The curvature of the energy in N for the spin-1/2 XXZ model on the complete bipartite graph of 2 + 3 sites

The bonds ⟨ij⟩ are 1–3, 1–4, 1–5, 2–3, 2–4, 2–5. H = Σ J [SᵢˣSⱼˣ + SᵢʸSⱼʸ + Δ SᵢᶻSⱼᶻ], in the sector whose total Sᶻ is N below its maximum. With E(N) the lowest eigenvalue, is G = E(N + 1) + E(N − 1) − 2E(N) positive?
  (a) N = 2; J = 4; Δ = −1/2
  (b) N = 2; J = 4; Δ = −2
  (c) N = 2; J = 4; Δ = 0

Bounds are rounded outwards (lower ones down, upper ones up). Percentages come from the rounded numbers as printed.

(a) Take N = 1. Turn sites 1 and 2 by π about z, which reverses the sign of the transverse terms (Marshall). No off-diagonal element is positive, so by Perron–Frobenius some ground state is nonnegative and has every symmetry. Up to the site permutations (3 4 5), (1 2) and (3 4), the amplitudes (with their weights) are ψ₁ on ↓↑↑↑↑ (2), ψ₂ on ↑↑↓↑↑ (3). The weight w counts the configurations that share an amplitude. H is symmetric for the squared norm Σ wψ², and ⟨H⟩ = Σ wψ(Hψ)/Σ wψ². On the amplitudes, H acts as
  (Hψ)₁ = −6ψ₂
  (Hψ)₂ = −4ψ₁ − ψ₂
For any positive ψ, the lowest level is a weighted average of the entry-by-entry ratios Hψ/ψ, as the overlap of ψ with that nonnegative ground state shows. So the least ratio is a lower bound (Barta), while ⟨H⟩ is an upper bound. ψ = (21, 19) gives Hψ = (−114, −103), with ratios of about −5.43, −5.42. The least gives E(1) ≥ −38/7 ≥ −5.4286, and ⟨H⟩ = (−4788 − 5871)/(882 + 1083) = −3553/655 ≤ −5.4244.

Take N = 2. The amplitudes (with their weights) are ψ₁ on ↓↓↑↑↑ (1), ψ₂ on ↓↑↓↑↑ (6), ψ₃ on ↑↑↓↓↑ (3). Now
  (Hψ)₁ = 3ψ₁ − 12ψ₂
  (Hψ)₂ = −2ψ₁ − 4ψ₃
  (Hψ)₃ = −8ψ₂ + ψ₃
ψ = (30, 24, 25) gives Hψ = (−198, −160, −167), with ratios of about −6.6, −6.67, −6.68. The least gives E(2) ≥ −6.68, and ⟨H⟩ = (−5940 − 23040 − 12525)/(900 + 3456 + 1875) ≤ −6.6610.

Take N = 3. The amplitudes (with their weights) are ψ₁ on ↓↓↓↑↑ (3), ψ₂ on ↓↑↓↓↑ (6), ψ₃ on ↑↑↓↓↓ (1). Now
  (Hψ)₁ = ψ₁ − 8ψ₂
  (Hψ)₂ = −4ψ₁ − 2ψ₃
  (Hψ)₃ = −12ψ₂ + 3ψ₃
ψ = (25, 24, 30) gives Hψ = (−167, −160, −198), with ratios of about −6.68, −6.67, −6.6. The least gives E(3) ≥ −6.68, and ⟨H⟩ = (−12525 − 23040 − 5940)/(1875 + 3456 + 900) ≤ −6.6610.

Hence G ≥ −6.68 − 5.4286 − 2·(−6.661) = 1.2134 and G ≤ −6.661 − 5.4244 − 2·(−6.68) = 1.2746, a range of 4.9% of the uncertified numerical value 1.237. So G > 0, and at any chemical potential μ strictly between −1.2324 and −0.019, E − μN is lower at N = 2 than at 1 or 3.

(b) Take N = 1. Up to the site permutations (3 4 5), (1 2) and (3 4), the amplitudes (with their weights) are ψ₁ on ↓↑↑↑↑ (2), ψ₂ on ↑↑↓↑↑ (3). Now
  (Hψ)₁ = −6ψ₂
  (Hψ)₂ = −4ψ₁ − 4ψ₂
ψ = (14, 17) gives Hψ = (−102, −124), with ratios of about −7.29, −7.29. The least gives E(1) ≥ −124/17 ≥ −7.2942, and ⟨H⟩ = (−2856 − 6324)/(392 + 867) = −9180/1259 ≤ −7.2915.

Take N = 2. The amplitudes (with their weights) are ψ₁ on ↓↓↑↑↑ (1), ψ₂ on ↓↑↓↑↑ (6), ψ₃ on ↑↑↓↓↑ (3). Now
  (Hψ)₁ = 12ψ₁ − 12ψ₂
  (Hψ)₂ = −2ψ₁ − 4ψ₃
  (Hψ)₃ = −8ψ₂ + 4ψ₃
ψ = (13, 18, 16) gives Hψ = (−60, −90, −80), with ratios of about −4.62, −5, −5. The least gives E(2) ≥ −5, and ⟨H⟩ = (−780 − 9720 − 3840)/(169 + 1944 + 768) ≤ −4.9774.

Take N = 3. The amplitudes (with their weights) are ψ₁ on ↓↓↓↑↑ (3), ψ₂ on ↓↑↓↓↑ (6), ψ₃ on ↑↑↓↓↓ (1). Now
  (Hψ)₁ = 4ψ₁ − 8ψ₂
  (Hψ)₂ = −4ψ₁ − 2ψ₃
  (Hψ)₃ = −12ψ₂ + 12ψ₃
ψ = (16, 18, 13) gives Hψ = (−80, −90, −60), with ratios of about −5, −5, −4.62. The least gives E(3) ≥ −5, and ⟨H⟩ = (−3840 − 9720 − 780)/(768 + 1944 + 169) ≤ −4.9774.

Hence G ≥ −5 − 7.2942 − 2·(−4.9774) = −2.3394 and G ≤ −4.9774 − 7.2915 − 2·(−5) = −2.2689, a range of 3.0% of the numerical value −2.314. So G < 0, and N = 2 minimizes E − μN at no chemical potential μ.

(c) Take N = 1. Up to the site permutations (3 4 5), (1 2) and (3 4), the amplitudes (with their weights) are ψ₁ on ↓↑↑↑↑ (2), ψ₂ on ↑↑↓↑↑ (3). Now
  (Hψ)₁ = −6ψ₂
  (Hψ)₂ = −4ψ₁
ψ = (38, 31) gives Hψ = (−186, −152), with ratios of about −4.89, −4.90. The least gives E(1) ≥ −152/31 ≥ −4.9033, and ⟨H⟩ = (−14136 − 14136)/(2888 + 2883) ≤ −4.8989.

Take N = 2. The amplitudes (with their weights) are ψ₁ on ↓↓↑↑↑ (1), ψ₂ on ↓↑↓↑↑ (6), ψ₃ on ↑↑↓↓↑ (3). Now
  (Hψ)₁ = −12ψ₂
  (Hψ)₂ = −2ψ₁ − 4ψ₃
  (Hψ)₃ = −8ψ₂
ψ = (24, 15, 16) gives Hψ = (−180, −112, −120), with ratios of about −7.5, −7.47, −7.5. The least gives E(2) ≥ −15/2 = −7.5, and ⟨H⟩ = (−4320 − 10080 − 5760)/(576 + 1350 + 768) = −3360/449 ≤ −7.4832.

Take N = 3. The amplitudes (with their weights) are ψ₁ on ↓↓↓↑↑ (3), ψ₂ on ↓↑↓↓↑ (6), ψ₃ on ↑↑↓↓↓ (1). Now
  (Hψ)₁ = −8ψ₂
  (Hψ)₂ = −4ψ₁ − 2ψ₃
  (Hψ)₃ = −12ψ₂
ψ = (16, 15, 24) gives Hψ = (−120, −112, −180), with ratios of about −7.5, −7.47, −7.5. The least gives E(3) ≥ −15/2 = −7.5, and ⟨H⟩ = (−5760 − 10080 − 4320)/(768 + 1350 + 576) = −3360/449 ≤ −7.4832.

Hence G ≥ −7.5 − 4.9033 − 2·(−7.4832) = 2.5631 and G ≤ −7.4832 − 4.8989 − 2·(−7.5) = 2.6179, a range of 2.1% of the numerical value 2.584. So G > 0, and at any chemical potential μ strictly between −2.5799 and −0.0168, E − μN is lower at N = 2 than at 1 or 3.